TM gap above band 6 of a rectangular photonic crystal of round rods, with plane group p2mm

Light in the plane of an infinite crystal obeys −∇²E = (2πν)² εE, for the field perpendicular to the plane, where ν is 1 over the vacuum wavelength. The cell is spanned by perpendicular vectors of lengths 1 and 1.5. With centres in fractional coordinates, ε = 16 in discs of radius 0.08 centred at (0.3, 1/2) and (0.7, 1/2); ε = 16 in discs of radius 0.11 centred at (1/4, 1/4), (1/4, 3/4), (3/4, 1/4) and (3/4, 3/4); and ε = 1 elsewhere. Bound max ν₆(k) and min ν₇(k) over the Brillouin zone.

Bounds, including that on |k|, are rounded outwards (lower ones down, upper ones up). So are the percentages that bound gap/midgap, which come from the printed bounds on ν.

Wave vectors are listed in the reciprocal basis, so exp(2πi G·r) is periodic for integers G = (h, j), and |G|² = h² + (4/9)j². The discs fill f = 2×π×0.08²/1.5 ≈ 0.02681 and 4×π×0.11²/1.5 ≈ 0.1014 of the cell. So ε has mean 2.923 and Fourier coefficients 15 × Σ f F S, where F = 2J₁(x)/x at x = 2π|G| × radius, and S is the mean of exp(−2πi G·r) over the centres. These are the first few, with each entry calculated from unrounded values:

G | G² | x | F | S | coefficient
(0, 1) | 4/9 | 0.34, 0.46 | 0.986, 0.974 | −1, 0 | −0.397
(1, 0) | 1 | 0.50, 0.69 | 0.969, 0.941 | −0.309, 0 | −0.120
(1, 1) | 13/9 | 0.60, 0.83 | 0.955, 0.916 | 0.309, 0 | 0.119
(0, 2) | 16/9 | 0.67, 0.92 | 0.945, 0.898 | 1, −1 | −0.985
(1, 2) | 25/9 | 0.84, 1.15 | 0.915, 0.843 | −0.309, 0 | −0.114
(2, 0) | 4 | 1.01, 1.38 | 0.879, 0.779 | −0.809, −1 | −1.471
(0, 3) | 4 | 1.01, 1.38 | 0.879, 0.779 | −1, 0 | −0.353

Write [g] for a function's matrix in the kept plane waves. Ritz's method, with [ε], gives upper bounds. By Cauchy–Schwarz, multiplication by a positive g is at least the operator that is [1/g]⁻¹ on those waves and 0 on the rest. Apply that to g = c − ε, with a constant c > 16. The omitted waves then decouple and see ε = c. So replacing [ε] by c − [1/g]⁻¹ gives lower bounds, so long as each omitted wave has |k + G|² ≥ cν².

Symmetry and time reversal leave 1/4 of the zone, a quadrilateral with corners Γ = (0, 0), Y = (0, 1/2), X = (1/2, 0) and S = (1/2, 1/2). There |k| ≤ 0.601, so c = (least omitted |G| − 0.601)²/0.82², rounded down, serves up to ν = 0.82. Where a coarse search puts the edges:

waves | next G² | c | ν₆ at Y | ν₇ at Y | time
15 | 4 | 2.91 | ≤ 0.639, no lower bound | ≤ 0.756, no lower bound | 3 ms
47 | 97/9 | 10.6 | ≤ 0.587, no lower bound | ≤ 0.707, no lower bound | 5 ms
133 | 256/9 | 33.3 | [0.535, 0.558] | [0.663, 0.684] | 32 ms
349 | 676/9 | 96.7 | [0.5508, 0.5551] | [0.6767, 0.6799] | 0.3 s

With 349 waves, the symmetry points and corners have:

k | vacuum ν² | ν₆ | ν₇
Γ | 0, 4/9 (×2), 1 (×2), 13/9 (×4) | [0.548, 0.554] | [0.693, 0.697]
Y | 1/9 (×2), 1 (×2), 10/9 (×4) | [0.550, 0.556] | [0.676, 0.680]
X | 1/4 (×2), 25/36 (×4), 73/36 (×4) | [0.508, 0.513] | [0.756, 0.761]
S | 13/36 (×4), 5/4 (×4) | [0.522, 0.526] | [0.749, 0.755]

The quadratic form is convex in k. So on a triangle, the top Ritz value in the centre's six lowest states is greatest at a corner, and bounds ν₆ from above. Five triangles give ν₆ ≤ 0.5739, as the worst cell keeps the better bound that the same test gave on a larger cell, from which it was cut:

corners | its ν there | bound kept from a larger cell
Γ, Y, (1/4, 1/4) | 0.5613, 0.5640, 0.5494 | –
Γ, (1/4, 0), (1/4, 1/4) | 0.5643, 0.5408, 0.5447 | –
(1/4, 0), X, (1/4, 1/4) | 0.5405, 0.5197, 0.5461 | –
(1/4, 1/4), Y, S | 0.5437, 0.5761, 0.5377 | 0.5739 on Γ, Y, S
(1/4, 1/4), X, S | 0.5467, 0.5220, 0.5397 | –

For ν₇, take the lower-bound form, replace it by its tangent in k at the centre, and add a large penalty, of rank six, on its own six lowest states there. The least eigenvalue is then at most ν₇², and concave in k, so it's least at a corner. Five triangles give ν₇ ≥ 0.6501:

corners | its ν there
Γ, Y, (1/4, 1/4) | 0.6736, 0.6501, 0.6954
Γ, X, (1/4, 1/4) | 0.6636, 0.7262, 0.6990
(1/4, 1/4), Y, (1/4, 1/2) | 0.6942, 0.6619, 0.6930
(1/4, 1/4), (1/4, 1/2), S | 0.6933, 0.6931, 0.7364
(1/4, 1/4), X, S | 0.6935, 0.7416, 0.7315

Now bisect the worst cell repeatedly, each half keeping its parent's bound if that is better.

triangles | max ν₆ ≤ | min ν₇ ≥ | gap/midgap ≥ | time
2 + 2 | 0.5929 | 0.6314 | 6.2% | 0.1 s
5 + 5 | 0.5739 | 0.6501 | 12.4% | 0.4 s
20 + 20 | 0.5564 | 0.6765 | 19.4% | 1.8 s
80 + 80 | 0.5551 | 0.6767 | 19.7% | 7.2 s

So 0.5551 < ν < 0.6767 has no TM mode. Conversely ν₆ ≥ 0.5508 at Y and ν₇ ≤ 0.6799 there too, which encloses both edges and limits the ratio to 21.0%. Before rounding, the cutoff's uncertainty in those two levels makes up nearly all of the enclosures' combined width. Those two Ritz states hold 93% and 46% of their electric energy where ε = 16.

TE modes fill this gap: band 4 runs from below 0.542 at S to above 0.779 at Y.

With 147 waves and other sizes:

radius | max ν₆ | min ν₇
0.065, 0.095 | [0.576, 0.632] | [0.692, 0.719]
0.075, 0.105 | [0.539, 0.579] | [0.667, 0.696]
0.085, 0.115 | [0.507, 0.538] | [0.637, 0.668]
0.095, 0.125 | [0.479, 0.506] | [0.603, 0.635]

Raising ε anywhere lowers every frequency, so 0.579 < ν < 0.637 stays free of TM modes even if each radius errs independently by up to 0.005.